Sum-rule bounds on the frontier π polarizability of pyrazinamide

Pyrazinamide, C₅H₅N₃O, has the SMILES NC(=O)c1cnccn1, whose order numbers its heavy atoms. It is held planar, with these (y, z) in Å: N1 (−0.89, 2.41), C2 (0.32, 1.79), O3 (1.40, 2.37), C4 (0.24, 0.28), C5 (1.41, −0.47), N6 (1.39, −1.81), C7 (0.19, −2.38), C8 (−0.99, −1.63), N9 (−0.97, −0.29), H on N1 (−1.74, 1.86), H on N1 (−0.92, 3.42). The other hydrogens lie on the outer bisectors, with C–H = 1.09 Å. Ĥ is the Coulomb Hamiltonian of 8 of its 10 valence π electrons (56 electrons in all are frozen) in 8 orbitals: π₂² π₃² π₄² π₅² of Hartree–Fock (RHF) in 6-31G, and the 4 virtual π combinations closest to the STO-3G space. Its rounded integrals define a finite-basis problem, not the continuum one. Energies are in Eh, with totals counted from E(RHF) = −430.272 Eh. The Fock levels are π₂ −0.567, π₃ −0.455, π₄ −0.413 (63% on N1), π₅ −0.383 (25% on C8), π₆ 0.125 (26% on N9), π₇ 0.160 (37% on C5), π₈ 0.282 (40% on C2) and π₉ 0.411 (22% on C4). Percentages are uncertified weights of orbitals on atoms and, below, of vectors in excitations i → a of the RHF determinant (only the largest are listed).

ψ is the lowest of 1764 ¹A′ states (in Cs). An excited state n, at ω above it, has strength s = |⟨n|Y|ψ⟩|², where Y sums the electrons' coordinates. Bound α_yy = 2Σs/ω, and likewise α_zz, in atomic units, from the sums m_k = Σsωᵏ, which are expectation values in ψ, and a sharp floor under ω. Bounds are rounded outwards. Widths are taken from the printed bounds; other table entries, intermediate steps and diagnostics use unrounded values.

Y takes ψ into 1763 excited ¹A′ states, as 25% π₃ → π₆, 24% π₅ → π₇ and 17% π₄ → π₈. The lowest (48% π₅ → π₆) has ω ≥ Δ = 0.253. Both ψ and Δ come from an untimed diagonalization, and are then verified. The sums are m₀ = 6.67478, m₁ = 3.05190, m₂ = 1.47281 and m₃ = 0.779321. Putting every ω at Δ gives Unsöld's α_yy ≤ 2m₀/Δ = 13.350/0.253 ≈ 52.8. The mean is a₁ = m₁/m₀ = 0.45723, so by convexity α_yy ≥ 13.350/0.45723 ≈ 29.1. With the variance b₁² = m₂/m₀ − a₁² ≈ 0.01160, the worst case is a 2×2 matrix with elements a₁, b₁ and a* that has one level at Δ. That needs a* = 0.253 + 0.01160/(0.45723 − 0.253) ≈ 0.3098, so α_yy ≤ 13.350/(0.45723 − 0.01160/0.3098) ≈ 31.9. From m₃ the true element is a₂ ≈ 0.9112, and 13.350/(0.45723 − 0.01160/0.9112) ≈ 30.03 is a lower bound again. In general the sums through m_2k fix k Lanczos steps, and α_yy = 2m₀/(a₁ − b₁²/(a₂ − b₂²/…)). As the derivatives of 1/ω alternate in sign, this is too low when cut off after a_k (Gauss), and too high when closed by the a* that puts a pole at Δ (Radau):
k | a_k | b_k | a* | α_yy ≥ | ≤ | width/middle
1 | 0.4572 | 0.1077 | 0.3098 | 29.1 | 31.9 | 9.2%
2 | 0.9112 | 0.3388 | 0.4439 | 30.03 | 30.38 | 1.2%
3 | 0.9385 | 0.5403 | 0.8433 | 30.16 | 30.27 | 0.36%
4 | 1.457 | 0.5758 | 0.7935 | 30.210 | 30.238 | 0.093%
5 | 1.679 | 0.7508 | 0.8895 | 30.2203 | 30.2286 | 0.027%

The 5 steps take 13 ms. At k = 2, Gauss puts the rounded strengths 6.353 at 0.433 and 0.322 at 0.935, and Radau 0.419 at 0.253, 6.112 at 0.456 and 0.144 at 1.103. The uncertified spectrum's main lines are 0.468 at 0.331 (69% π₄ → π₆), 1.39 at 0.420 (23% π₃ → π₆) and 3.08 at 0.447 (31% π₄ → π₈). Radau's pole at Δ gives 11% of its bound, but the real level only 1.5% of α_yy. The upper side has 44% of the unrounded slack. The oscillator strengths sum to 2m₁ = 6.10, against 8 active electrons.

Z takes ψ into 1763 excited ¹A′ states, as 51% π₅ → π₆ and 30% π₃ → π₇. The lowest (48% π₅ → π₆) has ω ≥ Δ = 0.253. Here m₀ = 5.938, so α_zz ≤ 11.88/0.253 ≈ 47.0, and then:
k | a_k | b_k | a* | α_zz ≥ | ≤ | width/middle
1 | 0.4338 | 0.1670 | 0.4072 | 27.3 | 32.6 | 18%
2 | 1.055 | 0.3499 | 0.4421 | 29.15 | 29.85 | 2.4%
3 | 0.9394 | 0.5919 | 0.9573 | 29.42 | 29.65 | 0.78%
4 | 1.365 | 0.5837 | 1.090 | 29.546 | 29.609 | 0.21%

By each table's last row, the difference α_yy − α_zz lies in [0.6113, 0.6826], and its sign is settled at k = 2. At a frequency ν < 0.253, 2/ω becomes 1/(ω − ν) + 1/(ω + ν). At k = 5, the ν² coefficient of α_yy lies in [166.9, 168.4], and α_yy(ν) in:
ν | k = 1 | k = 2 | k = 5
0.076 | [30.0, 33.4] | [30.96, 31.48] | [31.219, 31.239]
0.15 | [32.7, 40.0] | [34.0, 35.5] | [34.57, 34.69]
0.23 | [39.0, 91.6] | [41.6, 55.4] | [43.4, 46.5]